A particle in a convex hexagon

The vertices are A(0, 0), B(2, 0), C(3, 1), D(3, 2), E(2, 3) and F(0, 1). Bound the lowest eigenvalue λ of the continuum −∇² with hard walls.

Bounds are rounded outwards (lower ones down, upper ones up), and mean energies are rounded up. Gaps and errors come from the printed bounds.

Each side has a linear function d that vanishes on it, and a point's distance from it is d/|∇d|.

side | function | length | value at (3/2, 1) | length/distance
AB | d₁ = y | 2 | 1 | 2
BC | d₂ = y + 2 − x | √2 | 3/2 | 4/3
CD | d₃ = 3 − x | 1 | 3/2 | 2/3
DE | d₄ = 5 − x − y | √2 | 5/2 | 4/5
EF | d₅ = x + 1 − y | 2√2 | 3/2 | 8/3
FA | d₆ = x | 1 | 3/2 | 2/3

The area is S = 6, the perimeter P = 9.6569, and the last column adds up to Q = 8.1333. As d₂ + d₅ = 3, the inradius is R ≤ 3/(√2 + √2) ≤ 1.061. With j = 2.4048255… the first zero of J₀, the classical inequalities for convex regions give:

name | inequality | bound
Hersch | λ ≥ (π/2R)² | 2.191
Makai | λ ≥ (πP/4S)² | 1.597
Faber–Krahn | λ ≥ πj²/S | 3.028
Pólya–Szegő | λ ≤ j²Q/2S | 3.920
Pólya | λ ≤ (πP/2S)² | 6.392

Next, |∇ψ|² = (1/2)(∂xψ − ∂yψ)² + (1/2)(∂xψ + ∂yψ)². The longest chords in these directions are (3/2)×(1, −1) (between C and (3/2, 5/2)) and (5/2)×(1, 1) (between A and (5/2, 5/2)). On a chord t×v, the squared derivative along v costs at least π²/t², so λ ≥ π²(2/9 + 2/25) ≥ 2.982.

Barta's bound is the infimum of −∇²φ/φ for a positive φ. With φ = d₁^0.8 d₂^0.3 d₃^0.4 d₄^0.7 d₅^0.9 d₆^0.1 that ratio is

0.16/d₁² + 0.42/d₂² + 0.24/d₃² + 0.42/d₄² + 0.18/d₅² + 0.09/d₆² − 0.48/(d₁d₂) + 1.12/(d₁d₄) + 1.44/(d₁d₅) − 0.24/(d₂d₃) + 1.08/(d₂d₅) + 0.06/(d₂d₆) − 0.56/(d₃d₄) + 0.72/(d₃d₅) + 0.08/(d₃d₆) + 0.14/(d₄d₆) − 0.18/(d₅d₆).

Exact Bernstein coefficients on 14 triangles show it to be at least 2.12. At (1.9, 1.3), where d = (1.3, 1.4, 1.1, 1.8, 1.6, 1.9), it is 2.135. This bound is below Faber–Krahn's.

Crouzeix–Raviart elements prove λ₂ ≥ 6.86, so Temple's bound is mean − variance/(6.86 − mean). The trial states are d₁d₂d₃d₄d₅d₆ times a polynomial. The mean energy and variance below belong to the polynomial that is best for Temple, and Rayleigh's upper bound has its own.

degree | terms | mean | variance | Temple | Rayleigh | gap/Rayleigh | time
0 | 1 | 3.935 | 5.415 | 2.083 | 3.935 | 47% | 5 ms
1 | 3 | 3.7138 | 3.86 | 2.486 | 3.639 | 32% | 6 ms
2 | 6 | 3.6036 | 3.2455 | 2.606 | 3.528 | 26% | 10 ms
4 | 15 | 3.625 | 2.33 | 2.904 | 3.487 | 17% | 20 ms
6 | 28 | 3.584 | 1.727 | 3.056 | 3.478 | 12% | 20 ms
8 | 45 | 3.563 | 1.39 | 3.141 | 3.4746 | 9.6% | 30 ms

Lehmann–Goerisch with 501 quintic finite-element functions gives 3.472342 ≤ λ ≤ 3.472355. Measured from the latter, Temple's error at degree 8 is about 150 times Rayleigh's. At F, with 135.0°, ψ grows as r^1.33, but these polynomials as r².